From D towards DQG, one inequality at a time: nitramide (N₂H₂O₂), (4e, 4o)

The model geometry is planar C2v, with these bond lengths in Å: N1–N2 1.35; N2–O1, N2–O2 1.21; N1–H1, N1–H2 1.01. Angles: O1–N2–N1 116°, H1–N1–N2 117°. H is the Coulomb Hamiltonian of 4 electrons in the 4 natural orbitals of a ¹A₁ CASSCF/def2-SVP solution, with 14 inner orbitals (7 a₁, 2 b₁, 5 b₂) kept full. This finite model is defined by its integrals in double precision, and its lower bounds say nothing about the continuum.

Orbitals (C2v labels; main atomic weights):
1 (a₁): σ(N1–N2); N1 2p 40%, N2 2p 36%
2 (a₂): nonbonding π; O 2p 99%
3 (b₁): π*(N–N, N–O); O 2p 48%, N2 2p 42%
4 (a₁): σ*(N1–N2); N1 2p 35%, N2 2p 27%, N2 2s 16%

The determinant Φ with occupations |2200⟩ lies at −259.4294 hartree. E is H's lowest singlet eigenvalue, in millihartree (mEh) from there, and −E will be called the correlation energy. Starting from the D lower bound, how much does each short violated inequality of type Q or G buy?

Energy bounds are rounded outwards (lower ones down, upper ones up). The gaps and percentages that follow come from the printed numbers.

⟨H⟩ is linear in the one- and two-electron density matrices (the moments), so its minimum under conditions that every state obeys is a lower bound, here certified in interval arithmetic. The minimizing moments are called the optimum. With annihilators a, occupations n = a†a and their total N, ⟨B†B⟩ ≥ 0 for any linear combination B of monomials aa (D), a†a† (Q) or a†a (G). The moments are spin-invariant, and obey the sum rules ⟨X(N − 4)⟩ = ⟨XS_z⟩ = 0 for X = 1 or a†a.

Full CI (8 ¹A₁ functions) gives a state Ψ with the leading weights |2200⟩ 0.9489, |2020⟩ 0.0425, |0202⟩ 0.0082, |0022⟩ 0.0004 and occupations 1.983, 1.914, 0.086, 0.017. Ψ proves E ≤ −55.0183 and is numerically exact, so a lower bound's gap to that is its own slack. D gives E ≥ −655.7, a gap of 1092% of the correlation energy, and DQG gives E ≥ −55.1253 (0.19%, in 0.02 s). Each step below finds a few monomials that expose a violation in the last optimum, imposes the condition on all their combinations (a small block of its matrix), and minimizes again. Progress is given as a share of the way from D to DQG. Moments are uncertified, and those of the D optimum include the occupations 1.998, 2.000, 0.000, 0.002.

Step 1. The optimum violates Q on orbital 2 [nonbonding π]. For B = a†₂↑a†₂↓, B†B = (1−n₂↑)(1−n₂↓) = 1 − n₂↑ − n₂↓ + n₂↑n₂↓ has the mean 0.043 in Ψ, but −1.000 in that optimum. Then E ≥ −174.5, up by 481.2, and 80% of the way.

Step 2. The optimum violates Q on orbital 1 [σ(N1–N2)]. For B = a†₁↑a†₁↓, B†B = (1−n₁↑)(1−n₁↓) = 1 − n₁↑ − n₁↓ + n₁↑n₁↓ has the mean 0.009 in Ψ, but −0.988 in that optimum. Then E ≥ −100.7, up by 73.8, and 92% of the way.

Step 3. The optimum violates G on orbitals 1 [σ(N1–N2)] and 2 [nonbonding π]. Take B₁ = a†₂↑a₁↓ and B₂ = a†₁↑a₂↓.
rounded mean of | Ψ | after step 2
B₁†B₁ = n₁↓(1−n₂↑) = n₁↓ − n₁↓n₂↑ | 0.043 | 0.033
B₂†B₂ = (1−n₁↑)n₂↓ = n₂↓ − n₁↑n₂↓ | 0.008 | −0.049
B₁†B₂ = a†₁↓a₂↑a†₁↑a₂↓ = −a†₁↑a†₁↓a₂↓a₂↑ | −0.001 | −0.918
The last column's −0.049 for B₂ is already impossible, and the cross term makes it worse. For B = B₁ + B₂, ⟨B†B⟩ = 0.033 − 0.049 − 2×0.918 = −1.852, against 0.049 in Ψ. Then E ≥ −77.5, up by 23.2, and 96% of the way.

Step 4. The optimum violates Q on orbitals 2 [nonbonding π] and 3 [π*(N–N, N–O)]. Take B₁ = a†₃↑a†₃↓ and B₂ = a†₂↑a†₂↓.
rounded mean of | Ψ | after step 3
B₁†B₁ = (1−n₃↑)(1−n₃↓) = 1 − n₃↑ − n₃↓ + n₃↑n₃↓ | 0.957 | 0.980
B₂†B₂ = (1−n₂↑)(1−n₂↓) = 1 − n₂↑ − n₂↓ + n₂↑n₂↓ | 0.043 | 0.030
B₁†B₂ = a₃↓a₃↑a†₂↑a†₂↓ = a†₂↑a†₂↓a₃↓a₃↑ | −0.203 | −0.241
For B = B₁ + 3B₂, the last column gives ⟨B†B⟩ = 0.980 + 9×0.030 − 6×0.241 = −0.196, against 0.126 in Ψ. Then E ≥ −74.2, up by 3.3, and 97% of the way.

Step 5. The optimum violates G on orbital 1 [σ(N1–N2)]. For B = a†₁↑a₁↓, B†B = (1−n₁↑)n₁↓ = n₁↓ − n₁↑n₁↓ has the rounded mean 0.000 in Ψ, but −0.026 in that optimum. Then E ≥ −70.9, up by 3.3, and 97% of the way.

Step 6. The optimum violates Q on orbitals 1 [σ(N1–N2)] and 4 [σ*(N1–N2)]. Take B₁ = a†₁↑a†₁↓ and B₂ = a†₁↑a†₄↓.
rounded mean of | Ψ | after step 5
B₁†B₁ = (1−n₁↑)(1−n₁↓) = 1 − n₁↑ − n₁↓ + n₁↑n₁↓ | 0.009 | 0.009
B₂†B₂ = (1−n₁↑)(1−n₄↓) = 1 − n₁↑ − n₄↓ + n₁↑n₄↓ | 0.000 | −0.004
B₁†B₂ = −(1 − n₁↑)a†₄↓a₁↓ | 0.000 | −0.024
The last column's −0.004 for B₂ is already impossible, and the cross term makes it worse. For B = B₁ + B₂, ⟨B†B⟩ = 0.009 − 0.004 − 2×0.024 = −0.043, against 0.009 in Ψ. Then E ≥ −66.6, up by 4.3, and 98% of the way.

Step 7. The optimum violates Q on orbitals 1 [σ(N1–N2)] and 4 [σ*(N1–N2)]. Take B₁ = a†₄↑a†₄↓ and B₂ = a†₁↑a†₁↓.
rounded mean of | Ψ | after step 6
B₁†B₁ = (1−n₄↑)(1−n₄↓) = 1 − n₄↑ − n₄↓ + n₄↑n₄↓ | 0.991 | 0.993
B₂†B₂ = (1−n₁↑)(1−n₁↓) = 1 − n₁↑ − n₁↓ + n₁↑n₁↓ | 0.009 | 0.000
B₁†B₂ = a₄↓a₄↑a†₁↑a†₁↓ = a†₁↑a†₁↓a₄↓a₄↑ | −0.092 | −0.138
In the last column B₂ has a mean square of about zero, which by Cauchy–Schwarz leaves no room for such a cross term. For B = B₁ + 5B₂, ⟨B†B⟩ = 0.993 + 25×0.000 − 10×0.138 = −0.387, against 0.296 in Ψ. Then E ≥ −61.0, up by 5.6, and 99.0% of the way.

Step 8. The optimum violates G on orbital 2 [nonbonding π]. For B = a†₂↑a₂↓, B†B = (1−n₂↑)n₂↓ = n₂↓ − n₂↑n₂↓ has the rounded mean 0.000 in Ψ, but −0.005 in that optimum. Then E ≥ −60.1, up by 0.9, and 99.2% of the way.

Step 9. The optimum violates G on orbital 3 [π*(N–N, N–O)]. For B = a†₃↑a₃↓, B†B = (1−n₃↑)n₃↓ = n₃↓ − n₃↑n₃↓ has the rounded mean 0.000 in Ψ, but −0.006 in that optimum. Then E ≥ −58.3, up by 1.8, and 99.5% of the way.

Step 10. The optimum violates G on orbitals 1 [σ(N1–N2)], 3 [π*(N–N, N–O)] and 4 [σ*(N1–N2)]. Take B₁ = a†₄↓a₁↓, B₂ = n₃↑ and B₃ = a†₁↑a₄↑.
rounded mean of | Ψ | after step 9
B₁†B₁ = n₁↓(1−n₄↓) = n₁↓ − n₁↓n₄↓ | 0.991 | 0.990
B₂†B₂ = n₃↑ | 0.043 | 0.048
B₃†B₃ = (1−n₁↑)n₄↑ = n₄↑ − n₁↑n₄↑ | 0.009 | 0.009
B₁†B₂ = n₃↑a†₁↓a₄↓ | 0.001 | 0.017
B₁†B₃ = a†₁↓a₄↓a†₁↑a₄↑ = a†₁↑a†₁↓a₄↓a₄↑ | −0.092 | −0.098
B₂†B₃ = n₃↑a†₁↑a₄↑ | 0.001 | 0.018
For B = B₁ − 3B₂ + 7B₃, the last column gives ⟨B†B⟩ = 0.990 + 9×0.048 + 49×0.009 − 6×0.017 − 14×0.098 − 42×0.018 = −0.367, against 0.483 in Ψ. Then E ≥ −56.6, up by 1.7, and 99.8% of the way.

Some later steps, taken in the same way:
step | type | the block's lowest eigenvalue | E ≥ | of the way | gap over −E
15 | G | −0.00050 | −55.4 | 99.95% | 0.69%
20 | Q | −0.000072 | −55.3 | 99.97% | 0.51%
23 | G | −0.000003 | −55.3 | 99.97% | 0.51%

At step 10, withdrawing the block of step 1, 2, 3, 4, 5, 6, 7, 8, 9 or 10 would cost under 0.1, under 0.1, 2.7, under 0.1, under 0.1, 4.5, 1.5, under 0.1, 0.3 or 1.7 mEh. After step 23 the search finds nothing more to add. After step 23, the whole matrices still have an eigenvalue of −0.00004 in Q and −0.00019 in G.